TM gap above band 4 of a rectangular photonic crystal of square rods, with plane group p2gg

Light in the plane of an infinite crystal obeys −∇²E = (2πν)² εE, for the field perpendicular to the plane, where ν is 1 over the vacuum wavelength. The cell is spanned by perpendicular vectors of lengths 1 and 1.5. With centres in fractional coordinates, ε = 16 in squares of side 0.18 (parallel to the axes) centred at (0.2, 0.3), (0.3, 0.8), (0.7, 0.2) and (0.8, 0.7); and ε = 1 elsewhere. Bound max ν₄(k) and min ν₅(k) over the Brillouin zone.

Bounds, including that on |k|, are rounded outwards (lower ones down, upper ones up). So are the percentages that bound gap/midgap, which come from the printed bounds on ν.

Wave vectors are listed in the reciprocal basis, so exp(2πi G·r) is periodic for integers G = (h, j), and |G|² = h² + (4/9)j². The squares fill f = 4×0.18²/1.5 ≈ 0.08640 of the cell. So ε has mean 2.296 and Fourier coefficients 15 × f F S, where F is the product of sin x/x at x = π × side × each Cartesian component of G, and S is the mean of exp(−2πi G·r) over the centres. These are the first few, with each entry calculated from unrounded values:

G | G² | F | S | coefficient
(0, 1) | 4/9 | 0.976 | 0 | 0
(1, 0) | 1 | 0.948 | 0 | 0
(1, 1) | 13/9 | 0.925 | −0.095 | −0.115
(0, 2) | 16/9 | 0.908 | −0.809 | −0.952
(1, 2) | 25/9 | 0.860 | 0.559 | 0.623
(2, 0) | 4 | 0.800 | −0.809 | −0.839
(0, 3) | 4 | 0.800 | 0 | 0

Write [g] for a function's matrix in the kept plane waves. Ritz's method, with [ε], gives upper bounds. By Cauchy–Schwarz, multiplication by a positive g is at least the operator that is [1/g]⁻¹ on those waves and 0 on the rest. Apply that to g = c − ε, with a constant c > 16. The omitted waves then decouple and see ε = c. So replacing [ε] by c − [1/g]⁻¹ gives lower bounds, so long as each omitted wave has |k + G|² ≥ cν².

Symmetry and time reversal leave 1/4 of the zone, a quadrilateral with corners Γ = (0, 0), Y = (0, 1/2), X = (1/2, 0) and S = (1/2, 1/2). There |k| ≤ 0.601, so c = (least omitted |G| − 0.601)²/0.82², rounded down, serves up to ν = 0.82. Where a coarse search puts the edges:

waves | next G² | c | ν₄ at Y | ν₅ at Γ | time
15 | 4 | 2.91 | ≤ 0.499, no lower bound | ≤ 0.691, no lower bound | 4 ms
47 | 97/9 | 10.6 | ≤ 0.458, no lower bound | ≤ 0.673, no lower bound | 5 ms
133 | 256/9 | 33.3 | [0.429, 0.446] | [0.639, 0.658] | 39 ms
349 | 676/9 | 96.7 | [0.4419, 0.4451] | [0.6524, 0.6554] | 0.3 s

With 349 waves, the symmetry points and corners have:

k | vacuum ν² | ν₄ | ν₅
Γ | 0, 4/9 (×2), 1 (×2) | [0.440, 0.444] | [0.652, 0.656]
Y | 1/9 (×2), 1 (×2), 10/9 (×4) | [0.441, 0.446] | [0.723, 0.727]
X | 1/4 (×2), 25/36 (×4) | [0.392, 0.396] | [0.729, 0.734]
S | 13/36 (×4), 5/4 (×4) | [0.351, 0.354] | [0.755, 0.760]

The quadratic form is convex in k. So on a triangle, the top Ritz value in the centre's four lowest states is greatest at a corner, and bounds ν₄ from above. Five triangles give ν₄ ≤ 0.4685, as the worst cell keeps the better bound that the same test gave on a larger cell, from which it was cut:

corners | its ν there | bound kept from a larger cell
Γ, Y, (1/4, 1/4) | 0.4516, 0.4577, 0.4401 | –
Γ, (1/4, 0), (1/4, 1/4) | 0.4628, 0.4314, 0.4388 | –
(1/4, 0), X, (1/4, 1/4) | 0.4323, 0.4113, 0.4325 | –
(1/4, 1/4), Y, S | 0.4316, 0.4844, 0.3880 | 0.4685 on Γ, Y, S
(1/4, 1/4), X, S | 0.4383, 0.4244, 0.3742 | –

For ν₅, take the lower-bound form, replace it by its tangent in k at the centre, and add a large penalty, of rank four, on its own four lowest states there. The least eigenvalue is then at most ν₅², and concave in k, so it's least at a corner. Five triangles give ν₅ ≥ 0.6188:

corners | its ν there
Γ, Y, (1/4, 1/4) | 0.6188, 0.7000, 0.6725
Γ, (1/4, 0), (1/4, 1/4) | 0.6328, 0.6608, 0.6715
(1/4, 0), X, (1/4, 1/4) | 0.6607, 0.7089, 0.6706
(1/4, 1/4), Y, S | 0.6792, 0.6914, 0.7156
(1/4, 1/4), X, S | 0.6708, 0.7008, 0.7337

Now bisect the worst cell repeatedly, each half keeping its parent's bound if that is better.

triangles | max ν₄ ≤ | min ν₅ ≥ | gap/midgap ≥ | time
2 + 2 | 0.5088 | 0.5647 | 10.4% | 0.2 s
5 + 5 | 0.4685 | 0.6188 | 27.6% | 0.6 s
20 + 20 | 0.4474 | 0.6522 | 37.2% | 2.8 s
80 + 20 | 0.4452 | 0.6522 | 37.7% | 4.6 s

So 0.4452 < ν < 0.6522 has no TM mode. Conversely ν₄ ≥ 0.4419 at Y and ν₅ ≤ 0.6554 at Γ, which encloses both edges and limits the ratio to 39.0%. Before rounding, the cutoff's uncertainty in those two levels makes up 96% of the enclosures' combined width. Those two Ritz states hold 92% and 32% of their electric energy where ε = 16.

With 147 waves and other sizes:

side | max ν₄ | min ν₅
0.15 | [0.465, 0.499] | [0.668, 0.692]
0.17 | [0.432, 0.462] | [0.643, 0.671]
0.19 | [0.406, 0.433] | [0.614, 0.644]
0.21 | [0.385, 0.409] | [0.581, 0.612]

Raising ε anywhere lowers every frequency, so 0.499 < ν < 0.581 stays free of TM modes even if each side errs independently by up to 0.03.